Ground-state bootstrap of two coupled Kerr oscillators with one- and three-photon driving

Bosonic modes a and b have, with no cut-off on the number of quanta,
  H = a†²a² − 0.5(a† + a) + 2b†²b² − (b†³ + b³) − 2(a†b† + ab) + (a†b + b†a).
Bound its lowest eigenvalue E₀ on both sides.

Bounds, including derived ones, are rounded outwards (lower ones down, upper ones up). Widths and growth factors come from the printed numbers.

Means are taken in a ground state, averaged over complex conjugation, so they are real. The equations of motion are
  [a, H] = 2a†a² − 2b† + b − 0.5
  [b, H] = 4b†b² − 3b†² − 2a† + a
Stationarity, ⟨[O, H]⟩ = 0, gives
  O = a: 2⟨a†a²⟩ − ⟨b⟩ − 0.5 = 0
  O = b: 4⟨b†b²⟩ − 3⟨b²⟩ − ⟨a⟩ = 0
  O = a²: 4⟨a†a³⟩ + 2⟨a²⟩ + 2⟨ab⟩ − 4⟨b†a⟩ − ⟨a⟩ = 0
  O = a†b: −2⟨a†b†a²⟩ + 4⟨b†²ab⟩ − 3⟨ab²⟩ − 2⟨a²⟩ + ⟨a†a⟩ + 2⟨b²⟩ − ⟨b†b⟩ + 0.5⟨b⟩ = 0
  O = ab: 2⟨a†a²b⟩ + 4⟨b†ab²⟩ − 3⟨b†²a⟩ + ⟨a²⟩ − 2⟨a†a⟩ + ⟨b²⟩ − 2⟨b†b⟩ − 0.5⟨b⟩ − 2 = 0
No operator lowers the ground energy, so ⟨O†[H, O]⟩ ≥ 0:
  O = a: −2⟨a†²a²⟩ + 2⟨ab⟩ − ⟨b†a⟩ + 0.5⟨a⟩ ≥ 0
  O = a†: 2⟨a†²a²⟩ + 4⟨a†a⟩ − 2⟨ab⟩ + ⟨b†a⟩ − 0.5⟨a⟩ ≥ 0
  O = b: −4⟨b†²b²⟩ + 3⟨b³⟩ + 2⟨ab⟩ − ⟨b†a⟩ ≥ 0
  O = b†: 4⟨b†²b²⟩ − 3⟨b³⟩ − 2⟨ab⟩ + ⟨b†a⟩ + 8⟨b†b⟩ ≥ 0
  O = a†a: 2⟨ab⟩ − ⟨b†a⟩ + 0.5⟨a⟩ ≥ 0
  O = a†b: 2⟨a†²b†a²b⟩ − 4⟨a†b†²ab²⟩ + 3⟨a†ab³⟩ + 2⟨a†a²b⟩ − ⟨a†b†a²⟩ + 4⟨a†b†ab⟩ − 2⟨b†ab²⟩ + ⟨b†²ab⟩ − 4⟨b†²b²⟩ − 0.5⟨b†ab⟩ + 3⟨b³⟩ + 4⟨ab⟩ − ⟨b†a⟩ ≥ 0

By themselves, squares O†O with O above degree 2 add nothing, since their leading terms can't cancel. They count in the rows that impose both ⟨O†O⟩ ≥ 0 and ⟨O†[H, O]⟩ ≥ 0. The table has the least and greatest ⟨H⟩ that the constraints allow, for all O up to a degree, from exactly checked semidefinite duals. The width between them is relative to 1.13, the best upper bound's gain over the best coherent state, whose energy is about −4.981.

constraints | free moments | lower | upper | width | seconds
squares only | 37 | −6.909 | none | — | 0.05
both, degree 2 | 55 | −6.909 | −2.390 | 4.0 | 0.2
both, degree 3 | 129 | −6.166 | −4.727 | 1.3 | 3
both, degree 4 | 241 | −6.11121 | −6.046 | 0.058 | 30

A trial state with 30 oscillator states a mode gives E₀ ≤ −6.11082. With constraints left out at degree 3, each bound's distance from the opposite end of the best interval, [−6.11121, −6.11082], grows by the factor in brackets:

restriction | lower | upper
O above degree 2 only annihilates | −6.712 (×11) | −2.995 (×2.3)
O above degree 2 has at most one creation operator | −6.361 (×4.5) | −3.667 (×1.8)
no O above degree 2 mixes modes | −6.384 (×5.0) | −2.979 (×2.3)
⟨O†[H, O]⟩ ≥ 0 only to degree 2, stationarity kept | −6.181 (×1.3) | −3.946 (×1.6)
⟨O†O⟩ only to degree 2 | −6.876 (×14) | −3.656 (×1.8)

With ⟨H⟩ at most the trial state's energy, the constraints bound other means, beside uncertified values.

mean of | certified at degree 3 | an optimum with squares only
a†a | [1.49, 1.67] | 1.60
b†b | [1.44, 1.58] | 1.79
a†²a² | [1.59, 1.94] | 1.79
a† + a | [0.07, 0.31] | 0.27
a†² + a² | [−2.37, −2.04] | −1.96
a†b + b†a | [−2.66, −2.21] | −2.16
a†b† + ab | [2.91, 3.08] | 3.28
a†b†ab | [2.56, 2.81] | 3.34

The best coherent state, rounded to a = −1.2i and b = −0.5 + 1.1i, gives E₀ ≤ −4.963. The ratio ⟨a†²a²⟩/⟨a†a⟩² is in [0.57, 0.88], so the number distribution is narrower than Poisson's.